Ising diamond chain, with J₁, J₂, J₃, J₄ and h

Each cell of an infinite diamond chain has spins a, b and c, each ±1. A prime marks a spin of the previous cell. The energy is the sum over cells of w = J₁bc + J₂(ab + ac′) + J₃(ac + ab′) + J₄(bb′ + cc′) − h(a + b + c). Bound the least energy per cell, E₀, over all sequences, for (J₁, J₂, J₃, J₄, h) = (1, 2, 1, 2, 1), (2, 1, 2, 1, 1) and (2, 1, 2, 2, 3).

A sequence is a walk v → v′ on 8 states, the last cell, and w(x) is the cost of appending x. For any function u, u(v′) − u(v) telescopes, so E₀ ≥ min [w + u(v′) − u(v)] over all steps. Any cycle's mean cost is an upper bound, and the best u reaches the minimum mean cycle.

For (1, 2, 1, 2, 1), no step is cheaper than appending +−+ to ++−, so E₀ ≥ −1 − 4 + 2 − 4 − 1 = −8. Howard's policy iteration chooses one step p from each state, at first the cheapest. It keeps the best cycle, reroutes the states that miss it, and solves u(v) = w − (cycle mean) + u(v′) along p. The next round takes the steps of least w + u(v′). The table gives each round's p, after rerouting, and its u.

v | w(+++) | w(++−) | w(+−+) | w(+−−) | w(−++) | w(−+−) | w(−−+) | w(−−−) | p₁ | u₁ | p₂ | u₂
+++ | 8 | 2 | 0 | −2 | −2 | −4 | −2 | 0 | −+− | 2 | −+− | 2
++− | 0 | 2 | −8 | −2 | −2 | 4 | −2 | 8 | +−+ | −1 | +−+ | −1
+−+ | 2 | −4 | 2 | 0 | −4 | −6 | 4 | 6 | −+− | 0 | −+− | 0
+−− | −6 | −4 | −6 | 0 | −4 | 2 | 4 | 14 | +++ | 3 | +−+ | 1
−++ | 8 | 2 | 0 | −2 | −2 | −4 | −2 | 0 | −+− | 2 | −+− | 2
−+− | 0 | 2 | −8 | −2 | −2 | 4 | −2 | 8 | +−+ | −1 | +−+ | −1
−−+ | 2 | −4 | 2 | 0 | −4 | −6 | 4 | 6 | −+− | 0 | −+− | 0
−−− | −6 | −4 | −6 | 0 | −4 | 2 | 4 | 14 | +++ | 3 | +−+ | 1

Gaps are relative to the full range of the energy per cell, from the minimum to the maximum mean cycle, 21.
Round 1: repeating (−+− +−+) gives E₀ ≤ −7. A worst step, +−− → +−+, gives E₀ ≥ −6 − 3 = −9, a gap of 9.5%.
Round 2: repeating (−+− +−+) gives E₀ ≤ −7. Take u = u₂. Then no excess Δ = w + u(v′) − u(v) + 7 is negative:

v | u | Δ(+++) | Δ(++−) | Δ(+−+) | Δ(+−−) | Δ(−++) | Δ(−+−) | Δ(−−+) | Δ(−−−)
+++ | 2 | 15 | 6 | 5 | 4 | 5 | 0 | 3 | 6
++− | −1 | 10 | 9 | 0 | 7 | 8 | 11 | 6 | 17
+−+ | 0 | 11 | 2 | 9 | 8 | 5 | 0 | 11 | 14
+−− | 1 | 2 | 1 | 0 | 7 | 4 | 7 | 10 | 21
−++ | 2 | 15 | 6 | 5 | 4 | 5 | 0 | 3 | 6
−+− | −1 | 10 | 9 | 0 | 7 | 8 | 11 | 6 | 17
−−+ | 0 | 11 | 2 | 9 | 8 | 5 | 0 | 11 | 14
−−− | 1 | 2 | 1 | 0 | 7 | 4 | 7 | 10 | 21

Δ vanishes along −+− → +−+ → −+−, which repeats (+−+ −+−), so E₀ = 2J₃ − J₁ − 2J₂ − 2J₄ = −7. No other cycle ties. A cheapest fault, …(+−+ −+−) +−+ ++− +−+ −+− (+−+ −+−)…, pays 2 on +−+ → ++−. Now vary h ≥ 0 alone. As E₀ is concave, certificates at the crossings and limits (not shown) prove the whole table.

a ground state | E₀ | range
(+−+ −+−) | −7 | 0 ≤ h ≤ 2
(++− +−+) | −5 − h | 2 ≤ h ≤ 8
(+++) | 11 − 3h | h ≥ 8

For (2, 1, 2, 1, 1), no step is cheaper than appending ++− to +−+, so E₀ ≥ −2 + 2 − 4 − 2 − 1 = −7.

v | w(+++) | w(++−) | w(+−+) | w(+−−) | w(−++) | w(−+−) | w(−−+) | w(−−−) | p₁ | u₁
+++ | 7 | −1 | 1 | 1 | −3 | −3 | −5 | 3 | −−+ | 0
++− | 3 | −1 | −3 | 1 | −3 | 1 | −5 | 7 | −−+ | 0
+−+ | 1 | −7 | −1 | −1 | −1 | −1 | 1 | 9 | ++− | −1
+−− | −3 | −7 | −5 | −1 | −1 | 3 | 1 | 13 | ++− | −1
−++ | 7 | −1 | 1 | 1 | −3 | −3 | −5 | 3 | −−+ | 0
−+− | 3 | −1 | −3 | 1 | −3 | 1 | −5 | 7 | −−+ | 0
−−+ | 1 | −7 | −1 | −1 | −1 | −1 | 1 | 9 | ++− | −1
−−− | −3 | −7 | −5 | −1 | −1 | 3 | 1 | 13 | ++− | −1

Round 1: repeating (−−+ ++−) gives E₀ ≤ −6. Take u = u₁. Then no excess Δ = w + u(v′) − u(v) + 6 is negative:

v | u | Δ(+++) | Δ(++−) | Δ(+−+) | Δ(+−−) | Δ(−++) | Δ(−+−) | Δ(−−+) | Δ(−−−)
+++ | 0 | 13 | 5 | 6 | 6 | 3 | 3 | 0 | 8
++− | 0 | 9 | 5 | 2 | 6 | 3 | 7 | 0 | 12
+−+ | −1 | 8 | 0 | 5 | 5 | 6 | 6 | 7 | 15
+−− | −1 | 4 | 0 | 1 | 5 | 6 | 10 | 7 | 19
−++ | 0 | 13 | 5 | 6 | 6 | 3 | 3 | 0 | 8
−+− | 0 | 9 | 5 | 2 | 6 | 3 | 7 | 0 | 12
−−+ | −1 | 8 | 0 | 5 | 5 | 6 | 6 | 7 | 15
−−− | −1 | 4 | 0 | 1 | 5 | 6 | 10 | 7 | 19

Δ vanishes along −−+ → ++− → −−+, which repeats (++− −−+), so E₀ = 2J₂ − J₁ − 2J₃ − 2J₄ = −6. No other cycle ties. A cheapest fault, …(++− −−+) ++− +−+ ++− −−+ (++− −−+)…, pays 2 on ++− → +−+. Now vary h ≥ 0 alone.

a ground state | E₀ | range
(++− −−+) | −6 | 0 ≤ h ≤ 2
(++− +−+) | −4 − h | 2 ≤ h ≤ 7
(+++) | 10 − 3h | h ≥ 7

For (2, 1, 2, 2, 3), no step is cheaper than appending ++− to +−+, so E₀ ≥ −2 + 2 − 4 − 4 − 3 = −11.

v | w(+++) | w(++−) | w(+−+) | w(+−−) | w(−++) | w(−+−) | w(−−+) | w(−−−) | p₁ | u₁ | p₂ | u₂
+++ | 3 | −3 | −1 | 1 | −3 | −1 | −3 | 7 | ++− | 6 | −−+ | 4
++− | −3 | −1 | −7 | 3 | −5 | 5 | −5 | 13 | +−+ | 0 | +−+ | 0
+−+ | −5 | −11 | −1 | 1 | −3 | −1 | 5 | 15 | ++− | −2 | ++− | −2
+−− | −11 | −9 | −7 | 3 | −5 | 5 | 3 | 21 | +++ | 4 | ++− | 0
−++ | 3 | −3 | −1 | 1 | −3 | −1 | −3 | 7 | ++− | 6 | −−+ | 4
−+− | −3 | −1 | −7 | 3 | −5 | 5 | −5 | 13 | +−+ | 0 | +−+ | 0
−−+ | −5 | −11 | −1 | 1 | −3 | −1 | 5 | 15 | ++− | −2 | ++− | −2
−−− | −11 | −9 | −7 | 3 | −5 | 5 | 3 | 21 | +++ | 4 | ++− | 0

Gaps are relative to the full range, 30.
Round 1: repeating (+−+ ++−) gives E₀ ≤ −9. A worst step, +−− → ++−, gives E₀ ≥ −9 − 4 = −13, a gap of 13%.
Round 2: repeating (+−+ ++−) gives E₀ ≤ −9. Take u = u₂. Then no excess Δ = w + u(v′) − u(v) + 9 is negative:

v | u | Δ(+++) | Δ(++−) | Δ(+−+) | Δ(+−−) | Δ(−++) | Δ(−+−) | Δ(−−+) | Δ(−−−)
+++ | 4 | 12 | 2 | 2 | 6 | 6 | 4 | 0 | 12
++− | 0 | 10 | 8 | 0 | 12 | 8 | 14 | 2 | 22
+−+ | −2 | 10 | 0 | 8 | 12 | 12 | 10 | 14 | 26
+−− | 0 | 2 | 0 | 0 | 12 | 8 | 14 | 10 | 30
−++ | 4 | 12 | 2 | 2 | 6 | 6 | 4 | 0 | 12
−+− | 0 | 10 | 8 | 0 | 12 | 8 | 14 | 2 | 22
−−+ | −2 | 10 | 0 | 8 | 12 | 12 | 10 | 14 | 26
−−− | 0 | 2 | 0 | 0 | 12 | 8 | 14 | 10 | 30

Δ vanishes along +−+ → ++− → +−+, which repeats (++− +−+), so E₀ = −J₁ − 2J₄ − h = −9. No other cycle ties. A cheapest fault, …(++− +−+) ++− −−+ ++− +−+ (++− +−+)…, pays 2 on ++− → −−+. Now vary h ≥ 0 alone.

a ground state | E₀ | range
(++− −−+) | −8 | 0 ≤ h ≤ 2
(++− +−+) | −6 − h | 2 ≤ h ≤ 9
(+++) | 12 − 3h | h ≥ 9